From D towards DQG, one inequality at a time: formaldehyde oxide (H₂COO) with C–O1 at 2.5 Å, (8e, 8o)

The model geometry is planar Cs, with these bond lengths in Å: C–O1 1.26; O1–O2 1.30; C–H1 1.09; C–H2 1.08. Angles: O2–O1–C 121°, H1–C–O1 119°, H2–C–O1 116°. Dihedral: H1–C–O1–O2 0°. From there C–O1 is set to 2.5 Å, the pieces moving rigidly. H is the Coulomb Hamiltonian of 8 electrons in the 8 natural orbitals of a ¹A′ CASSCF/def2-SVP solution, with 8 inner orbitals (7 a′, 1 a″) kept full. This finite model is defined by its integrals in double precision, and its lower bounds say nothing about the continuum.

Orbitals (Cs labels; main atomic weights):
1 (a′): σ(C–H2); H2 1s 43%, C 2p 35%
2 (a′): σ(O1–O2); O 2p 98%
3 (a′): σ(C–O1); O1 2p 47%, C 2p 36%
4 (a″): mixed π; C 2p 50%, O2 2p 43%
5 (a″): π*(C–O1, O1–O2); C 2p 50%, O2 2p 41%
6 (a′): σ*(C–O1); C 2p 41%, O1 2p 39%
7 (a′): σ*(O1–O2); O2 2p 40%, O1 2p 40%
8 (a′): σ*(C–H2); H2 1s 54%, C 2p 27%

The determinant Φ with occupations |22220000⟩ lies at −187.9595 hartree. E is H's lowest singlet eigenvalue, in millihartree (mEh) from there, and −E will be called the correlation energy. Starting from the D lower bound, how much does each short violated inequality of type Q or G buy?

Energy bounds are rounded outwards (lower ones down, upper ones up). The gaps and percentages that follow come from the printed numbers.

⟨H⟩ is linear in the one- and two-electron density matrices (the moments), so its minimum under conditions that every state obeys is a lower bound, here certified in interval arithmetic. The minimizing moments are called the optimum. With annihilators a, occupations n = a†a and their total N, ⟨B†B⟩ ≥ 0 for any linear combination B of monomials aa (D), a†a† (Q) or a†a (G). The moments are spin-invariant, and obey the sum rules ⟨X(N − 8)⟩ = ⟨XS_z⟩ = 0 for X = 1 or a†a.

Full CI (924 ¹A′ functions) gives a state Ψ with the leading weights |22220000⟩ 0.312, |22202000⟩ 0.265, |22111100⟩ 0.170, |22020200⟩ 0.117, |22002200⟩ 0.104, |20220020⟩ 0.0058 and occupations 1.980, 1.960, 1.365, 1.062, 0.938, 0.635, 0.040, 0.019. With such a weight, Φ may lie well above the Hartree–Fock determinant, which would make relative gaps look smaller. Ψ proves E ≤ −434.56 and is numerically exact, so a lower bound's gap to that is its own slack. D gives E ≥ −7031.0, a gap of 1518% of the correlation energy, and DQG gives E ≥ −445.79 (2.6%, in 0.2 s). Each step below finds a few monomials that expose a violation in the last optimum, imposes the condition on all their combinations (a small block of its matrix), and minimizes again. Progress is given as a share of the way from D to DQG. Moments are uncertified, and those of the D optimum include the occupations 3.882, 3.982, 0.002, 0.000, 0.000, 0.003, 0.016, 0.115.

Step 1. The optimum violates G on orbitals 1 [σ(C–H2)] and 2 [σ(O1–O2)]. For B = a†₂↑a₁↓, B†B = n₁↓(1−n₂↑) = n₁↓ − n₁↓n₂↑ has the mean 0.020 in Ψ, but −5.787 in that optimum. Then E ≥ −5604.9, up by 1426.1, and 22% of the way.

Step 2. The optimum violates G on orbitals 1 [σ(C–H2)], 4 [mixed π] and 5 [π*(C–O1, O1–O2)]. Take B₁ = a†₅↑a₁↓ and B₂ = a†₄↑a₁↓.
rounded mean of | Ψ | after step 1
B₁†B₁ = n₁↓(1−n₅↑) = n₁↓ − n₁↓n₅↑ | 0.525 | −0.884
B₂†B₂ = n₁↓(1−n₄↑) = n₁↓ − n₁↓n₄↑ | 0.464 | −0.958
B₁†B₂ = −n₁↓a†₄↑a₅↑ | 0.000 | 2.839
The last column's −0.958 for B₂ is already impossible, and the cross term makes it worse. For B = B₁ − B₂, ⟨B†B⟩ = −0.884 − 0.958 − 2×2.839 = −7.520, against 0.989 in Ψ. Then E ≥ −5465.0, up by 139.9, and 24% of the way.

Step 3. The optimum violates Q on orbital 1 [σ(C–H2)]. For B = a†₁↑a†₁↓, B†B = (1−n₁↑)(1−n₁↓) = 1 − n₁↑ − n₁↓ + n₁↑n₁↓ has the mean 0.008 in Ψ, but −2.838 in that optimum. Then E ≥ −4933.6, up by 531.4, and 32% of the way.

Step 4. The optimum violates G on orbitals 2 [σ(O1–O2)], 4 [mixed π] and 5 [π*(C–O1, O1–O2)]. Take B₁ = a†₅↑a₂↓ and B₂ = a†₄↑a₂↓.
rounded mean of | Ψ | after step 3
B₁†B₁ = n₂↓(1−n₅↑) = n₂↓ − n₂↓n₅↑ | 0.520 | −1.080
B₂†B₂ = n₂↓(1−n₄↑) = n₂↓ − n₂↓n₄↑ | 0.460 | −1.113
B₁†B₂ = −n₂↓a†₄↑a₅↑ | 0.000 | −2.699
The last column's −1.113 for B₂ is already impossible, and the cross term makes it worse. For B = B₁ + B₂, ⟨B†B⟩ = −1.080 − 1.113 − 2×2.699 = −7.591, against 0.980 in Ψ. Then E ≥ −4908.6, up by 25.0, and 32% of the way.

Step 5. The optimum violates Q on orbital 2 [σ(O1–O2)]. For B = a†₂↑a†₂↓, B†B = (1−n₂↑)(1−n₂↓) = 1 − n₂↑ − n₂↓ + n₂↑n₂↓ has the mean 0.019 in Ψ, but −2.161 in that optimum. Then E ≥ −4058.2, up by 850.4, and 45% of the way.

Step 6. The optimum violates G on orbitals 1 [σ(C–H2)] and 2 [σ(O1–O2)]. Take B₁ = a†₂↓a₁↓ and B₂ = a†₁↑a₂↑.
rounded mean of | Ψ | after step 5
B₁†B₁ = n₁↓(1−n₂↓) = n₁↓ − n₁↓n₂↓ | 0.020 | −0.403
B₂†B₂ = (1−n₁↑)n₂↑ = n₂↑ − n₁↑n₂↑ | 0.010 | −0.424
B₁†B₂ = a†₁↓a₂↓a†₁↑a₂↑ = a†₁↑a†₁↓a₂↓a₂↑ | 0.000 | −1.298
The last column's −0.424 for B₂ is already impossible, and the cross term makes it worse. For B = B₁ + B₂, ⟨B†B⟩ = −0.403 − 0.424 − 2×1.298 = −3.423, against 0.030 in Ψ. Then E ≥ −4046.3, up by 11.9, and 45% of the way.

Step 7. The optimum violates Q on orbitals 1 [σ(C–H2)], 3 [σ(C–O1)] and 6 [σ*(C–O1)]. Take B₁ = a†₁↑a†₃↑ and B₂ = a†₁↑a†₆↑.
rounded mean of | Ψ | after step 6
B₁†B₁ = (1−n₁↑)(1−n₃↑) = 1 − n₁↑ − n₃↑ + n₁↑n₃↑ | 0.003 | −0.140
B₂†B₂ = (1−n₁↑)(1−n₆↑) = 1 − n₁↑ − n₆↑ + n₁↑n₆↑ | 0.006 | −0.198
B₁†B₂ = −(1 − n₁↑)a†₆↑a₃↑ | 0.000 | −0.501
The last column's −0.198 for B₂ is already impossible, and the cross term makes it worse. For B = B₁ + B₂, ⟨B†B⟩ = −0.140 − 0.198 − 2×0.501 = −1.340, against 0.009 in Ψ. Then E ≥ −3979.4, up by 66.9, and 46% of the way.

Step 8. The optimum violates G on orbitals 4 [mixed π] and 5 [π*(C–O1, O1–O2)]. Take B₁ = a†₅↓a₄↓ and B₂ = a†₄↑a₅↑.
rounded mean of | Ψ | after step 7
B₁†B₁ = n₄↓(1−n₅↓) = n₄↓ − n₄↓n₅↓ | 0.472 | −0.096
B₂†B₂ = (1−n₄↑)n₅↑ = n₅↑ − n₄↑n₅↑ | 0.410 | −0.126
B₁†B₂ = a†₄↓a₅↓a†₄↑a₅↑ = a†₄↑a†₄↓a₅↓a₅↑ | −0.410 | −2.082
The last column's −0.126 for B₂ is already impossible, and the cross term makes it worse. For B = B₁ + B₂, ⟨B†B⟩ = −0.096 − 0.126 − 2×2.082 = −4.386, against 0.062 in Ψ. Then E ≥ −3906.7, up by 72.7, and 47% of the way.

Step 9. The optimum violates G on orbitals 2 [σ(O1–O2)], 4 [mixed π] and 5 [π*(C–O1, O1–O2)]. Take B₁ = a†₂↑a₄↑ and B₂ = a†₂↑a₅↑.
rounded mean of | Ψ | after step 8
B₁†B₁ = (1−n₂↑)n₄↑ = n₄↑ − n₂↑n₄↑ | 0.011 | −0.185
B₂†B₂ = (1−n₂↑)n₅↑ = n₅↑ − n₂↑n₅↑ | 0.009 | −0.198
B₁†B₂ = (1 − n₂↑)a†₄↑a₅↑ | 0.000 | −0.685
The last column's −0.198 for B₂ is already impossible, and the cross term makes it worse. For B = B₁ + B₂, ⟨B†B⟩ = −0.185 − 0.198 − 2×0.685 = −1.753, against 0.020 in Ψ. Then E ≥ −3892.0, up by 14.7, and 48% of the way.

Step 10. The optimum violates G on orbitals 1 [σ(C–H2)], 2 [σ(O1–O2)] and 8 [σ*(C–H2)]. Take B₁ = a†₈↑a₂↑ and B₂ = a†₁↑a₂↑.
rounded mean of | Ψ | after step 9
B₁†B₁ = n₂↑(1−n₈↑) = n₂↑ − n₂↑n₈↑ | 0.971 | 0.180
B₂†B₂ = (1−n₁↑)n₂↑ = n₂↑ − n₁↑n₂↑ | 0.010 | 0.038
B₁†B₂ = −n₂↑a†₁↑a₈↑ | 0.000 | −0.698
In the last column the cross term's size exceeds the Cauchy–Schwarz limit √(0.180×0.038) = 0.083. For B = B₁ + B₂, ⟨B†B⟩ = 0.180 + 0.038 − 2×0.698 = −1.178, against 0.981 in Ψ. Then E ≥ −3882.8, up by 9.2, and 48% of the way.

Some later steps, taken in the same way:
step | type | the block's lowest eigenvalue | E ≥ | of the way | gap over −E
15 | G | −0.53 | −3713.9 | 50% | 755%
20 | G | −0.46 | −3620.9 | 52% | 733%
30 | G | −0.30 | −3327.8 | 56% | 666%
40 | G | −0.19 | −3145.3 | 59% | 624%

At step 10, withdrawing the block of step 1, 2, 3, 4, 5, 6, 7, 8, 9 or 10 would cost 23.3, 61.0, 437.8, 20.3, 521.7, 0.5, 154.0, 91.1, 23.9 or 9.2 mEh. After step 40, the whole matrices still have an eigenvalue of −0.60 in Q and −3.2 in G.